Consistent marginals for the spin-(½, 1, ½) Ising trimerized chain with single-ion anisotropy and a field along z

Each cell n ∈ ℤ has spins aₙ, bₙ and cₙ of lengths ½, 1 and ½ (ħ = 1), and

H = Σₙ [aˣₙbˣₙ + bˣₙcˣₙ − cˣₙaˣₙ₊₁ + (bᶻₙ)² − 0.5 (aᶻₙ + bᶻₙ + cᶻₙ)].

Bound the ground-state energy per cell, e, by requiring a cluster's density matrix to look translation invariant.

Gaps and percentages come from the printed, rounded numbers, unless stated otherwise.

On the consecutive sites a₁, b₁, c₁, a₂, b₂, c₂ (written a₁…c₂), sharing each term equally among its copies gives

K = (1/2) [aˣ₁bˣ₁ + aˣ₂bˣ₂ + bˣ₁cˣ₁ + bˣ₂cˣ₂ + (bᶻ₁)² + (bᶻ₂)²] − cˣ₁aˣ₂ − (1/4) (aᶻ₁ + aᶻ₂ + bᶻ₁ + bᶻ₂ + cᶻ₁ + cᶻ₂),

whose translates add up to H. The sectors of K begin at −1.0267 for even parity of the number of steps down from all spins up and −1.014 for odd. So e ≥ −1.0267 (bounds are verified and rounded outwards). Averaged over translations, the true state has the same reduced density matrix (marginal) on a₁b₁c₁ and a₂b₂c₂, and minimizing ⟨K⟩ under that condition raises the bound to −1.0120. To see what matters, each row below requires one more operator to have the same mean on all its copies in the cluster. Each was picked for its gain and simplicity, from up to 13 tried at that step.

operator | copies' means in the previous optimal density matrix | e ≥ | part of the full gain so far | lost if only this row is dropped (from unrounded values)
aᶻₙ | 0.29, 0.17 | −1.0205 | 42% | 51%
cᶻₙ | 0.17, 0.29 | −1.0141 | 86% | 51%
aᶻₙ(bᶻₙ)² | 0.014, 0.037 | −1.0130 | 93% | 5%
(bᶻₙ)²cᶻₙ | 0.037, 0.018 | −1.0123 | 98% | 5%

The multipliers of these conditions add terms that cancel between translates. Rounded, they give the certificate

K′ = 0.5 aˣ₁bˣ₁ + 0.5 aˣ₂bˣ₂ + 0.5 bˣ₁cˣ₁ + 0.5 bˣ₂cˣ₂ − cˣ₁aˣ₂ + 0.5 (bᶻ₁)² + 0.5 (bᶻ₂)² − 0.1 aᶻ₁ − 0.4 aᶻ₂ − 0.25 bᶻ₁ − 0.25 bᶻ₂ − 0.4 cᶻ₁ − 0.1 cᶻ₂ − 0.1 aᶻ₁(bᶻ₁)² + 0.1 aᶻ₂(bᶻ₂)² + 0.1 (bᶻ₁)²cᶻ₁ − 0.1 (bᶻ₂)²cᶻ₂.

The sectors of K′ begin at −1.0130 for even parity and −1.008 for odd. So e ≥ −1.0130. The last row's −1.0123 uses the multipliers before rounding, and the full −1.0120 uses all the conditions, in separate certificates.

Matrix-product states of bond dimension χ give e ≤ −1.0071 (χ = 2 to 32). The best product state found has −0.99972, so the correlation energy is about 0.00738. The table's three lower bounds impose no condition, equal means for the terms of H, and equal marginals. The gap from the third to −1.0071 is given relative to the correlation energy.

best cluster tried of each length | states | no condition | terms of H | marginals | gap | time
a₁…a₂ | 24 | −1.031 | −1.0263 | −1.0263 | 260% | 0.3 s
c₁…a₃ | 48 | −1.060 | −1.01531 | −1.01531 | 111% | 0.03 s
a₁…c₂ | 144 | −1.0267 | −1.0123 | −1.0120 | 66% | 0.1 s
a₁…a₃ | 288 | −1.020 | −1.00971 | −1.0095 | 33% | 0.5 s
c₁…a₄ | 576 | −1.037 | −1.0088 | −1.0087 | 22% | 4 s

Hence −1.0087 ≤ e ≤ −1.0071. The lower bound comes from the marginals on c₁…a₄, by a separate certificate that is not printed. On c₁…a₄, operators outside H close 6% of the gap left at −1.0088.

uncertified mean (a selection) | optimum on 6 spins | on 8 | trial state
aˣₙbˣₙ | −0.402 | −0.406 | −0.409
bˣₙcˣₙ | −0.402 | −0.406 | −0.409
cˣₙaˣₙ₊₁ | 0.206 | 0.209 | 0.212
(bᶻₙ)² | 0.286 | 0.294 | 0.299
aᶻₙ | 0.208 | 0.199 | 0.192
bᶻₙ | 0.158 | 0.164 | 0.168
cᶻₙ | 0.208 | 0.199 | 0.192
aᶻₙ(bᶻₙ)² | 0.029 | 0.035 | 0.038

The optimum has entropy under 0.01 bits on a₁…c₂ but 0.95 on a₁b₁c₁, a drop that no translation-invariant state can have. On c₁…a₄ the drop is 1.0 bits.

With coefficient g on O = aᶻₙ + bᶻₙ + cᶻₙ, equal marginals within c₁…a₄ and freshly optimized trial states with χ ≤ 16 give:

g | e ≥ | e ≤ | product state | gap | ⟨O⟩ at the optimum | in the trial state
−0.25 | −0.903043 | −0.902984 | −0.901076 | 3.1% | 0.281 | 0.279
−0.5 | −1.0087 | −1.0071 | −0.99972 | 22% | 0.562 | 0.552
−0.75 | −1.1801 | −1.1763 | −1.1630 | 29% | 0.797 | 0.796
−1 | −1.40592 | −1.40525 | −1.39071 | 4.6% | 1.030 | 1.047
−1.5 | −2.15597 | −2.15507 | −2.05317 | 0.88% | 1.828 | 1.834